Exactly solvable pieces for the mixed-spin (1, 1/2) Heisenberg model on a bond-depleted simple cubic lattice, J = (3/4, 1/2, −1/2, 1)

Spins 1 (A sites) and 1/2 (B sites) sit on an infinite simple cubic lattice with 1/4 of its bonds removed. Its 3D cell has four sites (A1, A2, B1, B2), and B1(1,1,0) is B1 shifted by (1,1,0) cells. Each cell's nine bonds form four symmetry classes:
class 1, J₁ = 3/4: A1–B1, A1–B1(1,1,0), A2–B2, A2–B2(−1,−1,0) (making chains)
class 2, J₂ = 1/2: A1–B1(0,1,0), A2–B2(0,−1,0) (making dimers)
class 3, J₃ = −1/2: A1–B2, A2–B1 (making dimers)
class 4, J₄ = 1: A1–A2(0,0,−1) (making dimers)
H = Σ J Sᵢ·Sⱼ counts each bond once, with ħ = 1. Bound the ground-state energy per site, e.

Decimal bounds are rounded outwards (lower ones down, upper ones up). Gaps and percentages come from the printed numbers.

Let cₖ be the mean of ⟨S·S⟩ over class k. The classes have 1, 1/2, 1/2 and 1/4 bonds per site, so e = (3/4)c₁ + (1/4)c₂ − (1/4)c₃ + (1/4)c₄. An operator inequality on a small piece, averaged over its symmetry copies, constrains c₁, c₂, c₃ and c₄ in any state. Minimizing e under such constraints gives a lower bound. A piece's sites are numbered as listed, and a sum of spins shares its letter with its quantum number.

Single bonds allow −1 ≤ c₁, c₂, c₃ ≤ 1/2 for spins 1/2 and 1 and −2 ≤ c₄ ≤ 1 for spins 1 and 1, so e ≥ −13/8, with the optimum c = (−1, −1, 1/2, −2).

Stars.
(a) On the three-arm star {A1, B1, B1(1,1,0), A2(0,0,−1)}, K = S₂+S₃+S₄ and T = S₁+K give S₁·K = (1/2)T(T+1) − (1/2)K(K+1) − 1, with minimum −3 at (K, T) = (2, 1) (next −2 at (1, 0), then −1 at (1, 1) and (2, 2)). Its bonds 1–2, 1–3 (class 1) and 1–4 (class 4) give 2c₁ + c₄ ≥ −3, which the last optimum's −4 violates.
(b) On the three-arm star {B1, A1, A1(0,−1,0), A1(−1,−1,0)}, K = S₂+S₃+S₄ and T = S₁+K give S₁·K = (1/2)T(T+1) − (1/2)K(K+1) − 3/8, with minimum −2 at (K, T) = (3, 5/2) (next −3/2 at (2, 3/2), then −1 at (1, 1/2)). Its bonds 1–2, 1–4 (class 1) and 1–3 (class 2) give 2c₁ + c₂ ≥ −2, which the last optimum's −3 violates.
(c) On the four-arm star {A1, B1, B1(0,1,0), B1(1,1,0), A2(0,0,−1)}, K = S₂+S₃+S₄+S₅ and T = S₁+K give S₁·K = (1/2)T(T+1) − (1/2)K(K+1) − 1, with minimum −7/2 at (K, T) = (5/2, 3/2) (next −5/2 at (3/2, 1/2)). Its bonds 1–2, 1–4 (class 1), 1–3 (class 2) and 1–5 (class 4) give 2c₁ + c₂ + c₄ ≥ −7/2, which the last optimum's −5 violates.
By c₃ ≤ 1/2, (a), (b) and (c), e = (1/4)(−c₃) + (1/8)(2c₁ + c₄) + (1/8)(2c₁ + c₂) + (1/8)(2c₁ + c₂ + c₄) ≥ −1/8 − 3/8 − 1/4 − 7/16 = −19/16, now at c = (−3/4, −1/2, 1/2, −3/2).

Complete multipartite pieces gain nothing, as c = (−3/4, −1/2, 1/2, −3/2) still satisfies both inequalities kept for these pieces: 2c₁ + 2c₃ ≥ −3, from equal weights on the square {B1, B2, A1, A2} (opposite corners first); and 2c₂ + 2c₃ ≥ −3, from equal weights on the square {B2, B1(0,1,0), A1, A2(0,1,0)} (opposite corners first).

Trial states give upper bounds.
Put A2 and B1 down and A1 and B2 up in every cell. Then 4 of 4, 2 of 2, 0 of 2 and 1 of 1 bonds are antiparallel, so c = (−1/2, −1/2, 1/2, −1) and e ≤ −7/8 = −0.875.
On each antiparallel bond, with i up and j down, now apply exp(−2iθ SˣᵢSʸⱼ), and write s = sin θ, u = cos θ. These gates commute, and a partner of spin S shortens a site's mean spin by u^(2S). Summing 2S over a site's partners gives m = 5 (A1, A2) and 6 (B1, B2). With g = uᵐ⁻¹, a gated bond's ⟨S·S⟩ is multiplied by gᵢgⱼ + s(gᵢ + gⱼ), and any other's by u^(2S) for each partner that its ends don't share:
  c₁ = −(1/2)u⁹ − (1/2)su⁴ − (1/2)su⁵
  c₂ = −(1/2)u⁹ − (1/2)su⁴ − (1/2)su⁵
  c₃ = (1/2)u¹¹
  c₄ = −u⁸ − 2su⁴
At s = 0.17, c ≈ (−0.597335, −0.597335, 0.425522, −1.209947) and e ≤ −1.0062.

Each row keeps the pieces above it, except in the last column. Gaps run from the exact fractions above to the −1.0062 of the gated state, relative to its magnitude.
pieces added | inequalities kept for these pieces (the strongest for each left side) | e ≥ | gap | e ≥ from these and single bonds
single bonds | 8 | −1.6250 | 61% | −1.6250
stars | 19 | −1.1875 | 18% | −1.1875
complete multipartite pieces | 2 | −1.1875 | 18% | −1.6250
Of the inequalities kept in all rows together, 16 aren't printed above, as no bound in the table needs them.

So −1.1875 ≤ e ≤ −1.0062. The gated state leaves slack 0.0745 in c₃ ≤ 1/2, 0.5954 in (a), 0.2080 in (b) and 0.4980 in (c). Multiplied by 1/4, 1/8, 1/8 and 1/8, that is 10.3%, 41.1%, 14.3% and 34.3% of the gap of 0.1813. With e ≤ −1.0062, single bonds and the lettered inequalities force c₁ ≤ −0.174; c₂ ≤ 0.476; c₃ ≥ −0.226; c₄ ≤ −0.524.

Varying J₁ alone also uses:
  2c₁ ≥ −3/2, from equal weights on the two-arm star {B1, A1, A1(−1,−1,0)}
  c₂ + c₄ ≥ −5/2, from equal weights on the two-arm star {A1, B1(0,1,0), A2(0,0,−1)}
The bound is then a broken line:
J₁ | optimal c | e ≥
0 to 1/2 | (−1/2, −1/2, 1/2, −2) | −3/4 − (1/2)J₁
1/2 to 2 | (−3/4, −1/2, 1/2, −3/2) | −5/8 − (3/4)J₁